Is there a gap in a chain of 3 species with biased exchange?

Each site of an infinite chain has the states |0⟩, |1⟩, |2⟩, and H = Σhᵢ, where hᵢ acts on 2 consecutive sites as 2P₁ + 3P₂ + 3P₃ + (1/4)P₄, with orthogonal projectors on
P₁: |01⟩ − 2|10⟩
P₂: 2|02⟩ − 3|20⟩
P₃: |12⟩ − 2|21⟩
P₄: the span of |11⟩, |22⟩
Bound Δ, the infimum of the positive spectrum over all finite defects and domain walls between zero-energy states.

All bounds are rounded outwards (lower ones down, upper ones up). The percentage width comes from the printed bounds, as does the percentage after “at least”, which is rounded down.

The moves conserve the counts N(1) and N(2). Up to period 3, the repeating pattern on which no term acts is 0.

Upper bounds. H maps a finite defect in such patterns only to other shapes and positions of it, and any positive level among these is at least Δ (z is the Bloch phase per step, tried at ±1). A search of hundreds of defects for low levels gave these examples:
- …000 1 000… only hops, in steps of 1. On it 5H = 10 − 4z − 4z⁻¹. At z = 1 this is 2/5.
- …000 2 000… only hops, in steps of 1. On it 13H = 39 − 18z − 18z⁻¹. At z = 1 this is 3/13.

On 3 sites, h₁+h₂ splits the strings on which it acts into connected classes:
001 010 100: [[2,−4,0], [−4,10,−4], [0,−4,8]]/5, eigenvalues 0, 6/5, 14/5
002 020 200: [[12,−18,0], [−18,39,−18], [0,−18,27]]/13, eigenvalues 0, 21/13, 57/13
011 101 110: [[13,−16,0], [−16,40,−16], [0,−16,37]]/20, characteristic polynomial 400x³ − 1800x² + 1969x − 322, eigenvalues 0.198, 1.41, 2.90
012 021 102 120 201 210: [[65,−78,−52,0,0,0], [−78,216,0,0,−90,0], [−52,0,164,−90,0,0], [0,0,−90,174,0,−78], [0,−90,0,0,161,−52], [0,0,0,−78,−52,260]]/65, eigenvalues 0, 1.20, 1.57, 3.55, 4.41, …
022 202 220: [[61,−72,0], [−72,156,−72], [0,−72,121]]/52, characteristic polynomial 2704x³ − 17576x² + 25405x − 3999, eigenvalues 0.179, 1.85, 4.47
111 (and 1 more with this spectrum): 1/2
112 121 211 (and 1 more with this spectrum): [[17,−24,0], [−24,60,−24], [0,−24,53]]/20, characteristic polynomial 400x³ − 2600x² + 3949x − 687, eigenvalues 0.199, 2.01, 4.29

A short certificate, checked exactly, is M = 0.7{h₁,h₂} + 0.3{h₂,h₃} + {h₁,h₃} + ΣᵢΣ_P aᵢ(P) g(P) Pᵢ ≥ 0, where h = Σg(P) P:
projector | g | a₁, a₂, a₃ | g − Σa
P₁ | 2 | 0.7, 0.8, 0.27 | 0.23
P₂ | 3 | 0.97, 1.4, 0.4 | 0.23
P₃ | 3 | 0.4, 1.8, 0.57 | 0.23
P₄ | 1/4 | −0.4, 0.3, 0.12 | 0.23
The anticommutators have total weight 1 at each distance up to 2, as in H², and farther terms commute and have products ≥ 0. So the translates of M add up to at most H² − 0.23H, and Δ ≥ 0.23.

Lower bounds. Let εₘ be the least nonzero level of m consecutive terms with open ends. Terms more than 1 apart commute, so their products are ≥ 0, and ‖h‖ ≤ 3. Squaring the block and adding its translates, as Knabe did, then gives Δ ≥ (mεₘ − 3)/(m − 1), which no length below makes positive. More flexibly, a semidefinite program makes Σᵢⱼhᵢhⱼ/(m − |i − j|) − γΣhᵢ/m + Y⊗1 − 1⊗Y ≥ 0 on the block, where Y acts on the excited states of m − 1 terms, within each class of strings that they connect. Over all translates Y cancels and only distant products are missing, so H² ≥ γH and Δ ≥ γ.
m | largest matrix | εₘ ≥ | in the class of | unknowns in Y | γ | seconds
2 | 6 | 0.1789 | 022 | 5 | 0.122 | 0.03
3 | 12 | 0.1507 | 0022 | 47 | 0.230769 | 0.05
4 | 30 | 0.1377 | 00022 | – | not run | 0.02
5 | 90 | 0.1312 | 000022 | – | not run | 0.04
6 | 210 | 0.1278 | 0000022 | – | not run | 0.1

What mattered at m = 3. Each version of that inequality is limited by a worst block state (uncertified), whose products at distance 0, 1, … add up to about the best γ, in units of its energy. With Y = 0 it has 13, 33, 54% of its energy on successive terms, whereas Y forces equal shares.
version | % of its energy in the leading parts of h | products by distance | γ
Y = 0 | P₄: 78, P₂: 22 | 0.867, −0.902, 0.002 | none
no products beyond distance 1 | P₂: 100 | 3.000, −2.769 | 0.230769
full | P₂: 100 | 3.000, −2.769, ≈0 | 0.230769

So 0.230769 ≤ Δ ≤ 3/13, a width of under 0.001% of the upper bound. The level ε₆ ≤ 0.1279, with <1, 1, 3, 8, 21, 67% of its energy on successive terms, lies at least 44% below Δ: the ends put it inside the bulk gap.